Ground state of a quantum graph with four independent loops and four Dirichlet ends

The wires are AB, AC, AD, BE, BI, CJ, DG, DJ, EF, EG, FH, FI, HJ, CO, GO, HO, IO of length 1. On each, the Hamiltonian is −d²/dx². At an end marked O, ψ = 0. At the vertices A to J, ψ is continuous and its outgoing slopes add up to zero. Bound the lowest level λ₁.

Bounds are rounded outwards (lower ones down, upper ones up), and the tabulated energies are rounded up. Gaps come from the printed bounds.

The total length is 17, and every point has two routes to O that share no wire, so rearrangement onto an interval gives λ₁ ≥ π²/289 ≥ 0.0341.

The torsion function w solves −w″ = 1. Its vertex values, named after the vertices, obey Σ(own − neighbour's)/ℓ = Σℓ/2, summed over a vertex's wires, of lengths ℓ:

6A − 2B − 2C − 2D = 3
−2A + 6B − 2E − 2I = 3
−2A + 6C − 2J = 3
−2A + 6D − 2G − 2J = 3
−2B + 6E − 2F − 2G = 3
−2E + 6F − 2H − 2I = 3
−2D − 2E + 6G = 3
−2F + 6H − 2J = 3
−2B − 2F + 6I = 3
−2C − 2D − 2H + 6J = 3

So (A, B, C, D, E, F, G, H, I, J) = (444, 444, 324, 435, 435, 399, 333, 309, 324, 399)/86.

wire | ℓ | w, with x from the first end | maximum | ∫w | ∫w²
AB | 1 | 222/43 + x/2 − x²/2 | 5.288 at x = 1/2 | 5.246 | 27.52
AC | 1 | 222/43 − 77x/86 − x²/2 | 222/43 at A | 4.548 | 20.85
AD | 1 | 222/43 + 17x/43 − x²/2 | 5.241 at x = 17/43 | 5.194 | 26.98
BE | 1 | 222/43 + 17x/43 − x²/2 | 5.241 at x = 17/43 | 5.194 | 26.98
BI | 1 | 222/43 − 77x/86 − x²/2 | 222/43 at B | 4.548 | 20.85
CJ | 1 | 162/43 + 59x/43 − x²/2 | 4.640 at J | 4.287 | 18.44
DG | 1 | 435/86 − 59x/86 − x²/2 | 5.058 at D | 4.548 | 20.81
DJ | 1 | 435/86 + 7x/86 − x²/2 | 5.061 at x = 7/86 | 4.932 | 24.34
EF | 1 | 435/86 + 7x/86 − x²/2 | 5.061 at x = 7/86 | 4.932 | 24.34
EG | 1 | 435/86 − 59x/86 − x²/2 | 5.058 at E | 4.548 | 20.81
FH | 1 | 399/86 − 47x/86 − x²/2 | 4.640 at F | 4.200 | 17.73
FI | 1 | 399/86 − 16x/43 − x²/2 | 4.640 at F | 4.287 | 18.44
HJ | 1 | 309/86 + 133x/86 − x²/2 | 4.640 at J | 4.200 | 17.73
CO | 1 | 162/43 − 281x/86 − x²/2 | 162/43 at C | 1.967 | 5.05
GO | 1 | 333/86 − 145x/43 − x²/2 | 3.872 at G | 2.019 | 5.33
HO | 1 | 309/86 − 133x/43 − x²/2 | 3.593 at H | 1.880 | 4.61
IO | 1 | 162/43 − 281x/86 − x²/2 | 162/43 at I | 1.967 | 5.05

For a positive function, the least value of −w″/w is a lower bound (Barta), so λ₁ ≥ 1/max w ≥ 0.1891. As a trial state, w gives λ₁ ≤ ∫w/∫w² ≈ 68.50/305.9, at most 0.2240.

Grounding one more vertex (ψ = 0 there) gives a lowest level of at most λ₂. The new torsion function peaks at 3.106 for A, 3.106 for B, 3.945 for C, 3.199 for D, 3.199 for E, 3.680 for F, 115/32 for G, 4.038 for H, 3.945 for I and 3.680 for J. With A grounded it has B = 1554/695, C = 894/695, D = 2787/1390, E = 4119/1390, F = 4167/1390, G = 2997/1390, H = 3177/1390, I = 312/139, J = 3279/1390 and peaks on EF, so Barta gives λ₂ ≥ 0.321.

With more digits, the energy of w is 68.498/305.87 ≈ 0.223945, and its variance is 17/305.87 − 0.223945² ≈ 0.005428. Temple's bound is 0.223945 − 0.005428/(0.321 − 0.223945), so λ₁ ≥ 0.1680, no better than Barta's 0.1891. Each further step solves −v″ = w and replaces w by v. The table gives its energy and variance, and Temple's bound both with λ₂ ≥ 0.321 and with λ₂ ≥ 0.849, which an exact count of levels proves.

step | upper | variance | lower, with 0.321 | with 0.849 | smaller gap/upper | time so far
1 | 0.22395 | 0.005428 | 0.1680 | 0.2152 | 3.9% | <1 ms
2 | 0.2230057 | 1.614×10⁻⁵ | 0.222840 | 0.222979 | 0.012% | 2 ms
3 | 0.22299519 | 3.11×10⁻⁷ | 0.22299201 | 0.22299469 | 0.00022% | 4 ms